Two-photon Rabi model with a Kerr term: can a converged truncation be trusted?

A doublet (σz = ±1, σ₊ = σ₋† = |↑⟩⟨↓|) couples to an untruncated oscillator a. In units of a's quantum,
H = a†a + 6σz + 0.001a†²a² + 0.6(a² + a†²)(σ₊ + σ₋).
Among the states that H connects to |1,↓⟩ (one quantum), the lowest level seems to settle when a few are kept. Is that plateau the sector's ground energy?

Bounds are rounded outwards (lower ones down, upper ones up). Gaps and percentages come from the printed numbers.

a²σ₊ annihilates |1,↓⟩, and a†²σ₊ and a†²σ₋ alternately generate |1,↓⟩, |3,↑⟩, |5,↓⟩, |7,↑⟩, |9,↓⟩, …. In this chain d(n) = ⟨n|H|n⟩ and β(n) = ⟨n−1|H|n⟩², counting sites from 0.
|4j+1,↓⟩: d(2j) = (4j+1) − 6 + 0.001(4j+1)(4j) = 0.016j² + 4.004j − 5, β(2j) = 0.36(4j+1)(4j).
|4j+3,↑⟩: d(2j+1) = (4j+3) + 6 + 0.001(4j+3)(4j+2) = 0.016j² + 4.02j + 9.006, β(2j+1) = 0.36(4j+3)(4j+2).
Thus d = −5, 9.006, −0.98, 13.042, 3.072, 17.11, 7.156, 21.21, … and β = 0, 2.16, 7.2, 15.12, 25.92, 39.6, 56.16, 75.6, ….

Cut after sites 1, 2, 3, 4, 6 and 8, the chain gives the upper bounds −5.15255, −5.17332, −5.17927, −5.18096, −5.18186 and −5.18204.

Further along, a flat wave of alternating sign has about this energy:
n | (d(n) + d(n+1))/2 | β(n+1) | β(n+2) | mean d minus both √β
2 | 6.031 | 15.12 | 25.92 | −2.95
4 | 10.091 | 39.6 | 56.16 | −3.70
10 | 22.463 | 182.16 | 216 | −5.73
20 | 43.723 | 650.16 | 712.8 | −8.47
40 | 88.643 | 2450.16 | 2570.4 | −11.6
100 | 242.603 | 14762.16 | 15055.2 | −1.60
200 | 563.203 | 58322.16 | 58903.2 | 79.0
400 | 1444.403 | 231842.16 | 232999.2 | 480

For any weight q > 0, a link can lower the energy by at most qψ(n)² + (β/q)ψ(n−1)², by a completed square. So H ≥ diag R, with R(n) = d(n) − q(n) − β(n+1)/q(n+1) and q(0) = 0. The weights q(2j) = 0.6(4j+1) and q(2j+1) = 0.64(4j+3) give, for n ≥ 1,
R(2j) = 0.016j² + 4.004j − 5 − 0.6(4j+1) − 0.5625(4j+2) = 0.016j² − 0.646j − 6.725,
R(2j+1) = 0.016j² + 4.02j + 9.006 − 0.64(4j+3) − 0.6(4j+4) = 0.016j² − 0.94j + 4.686.
So the lowest energy is E ≥ R(40) = −13.245.

Now keep up to 91 sites exact. Positive Schur pivots on those sites prove each lower bound. With S = d(0) − E ≈ 5.37:
last site kept | lower (pivots) | upper (chain cut there) | gap/S | time
11 | −13.25 (tail) | −5.18 | 1.5 | 5 ms
22 | −13.25 (tail) | −5.69 | 1.4 | 6 ms
36 | −13.25 (tail) | −8.13 | 0.95 | 7 ms
53 | −12.51 (tail) | −9.85 | 0.50 | 8 ms
71 | −10.386 | −10.345 | 0.0076 | 10 ms
90 | −10.366290 | −10.366255 | 6.5e-6 | 10 ms
(tail): set by the least R further out.

So the plateau is misleading: E lies at least 5.18 below −5.18204. The last trial state peaks on site 48, |97,↓⟩, with ⟨a†a⟩ ≈ 98.4 and ⟨σz⟩ ≈ −0.052, where the chain cut after site 8 has ⟨a†a⟩ ≈ 1.09 and ⟨σz⟩ ≈ −0.968 (uncertified). The first bound is short by 54% of S.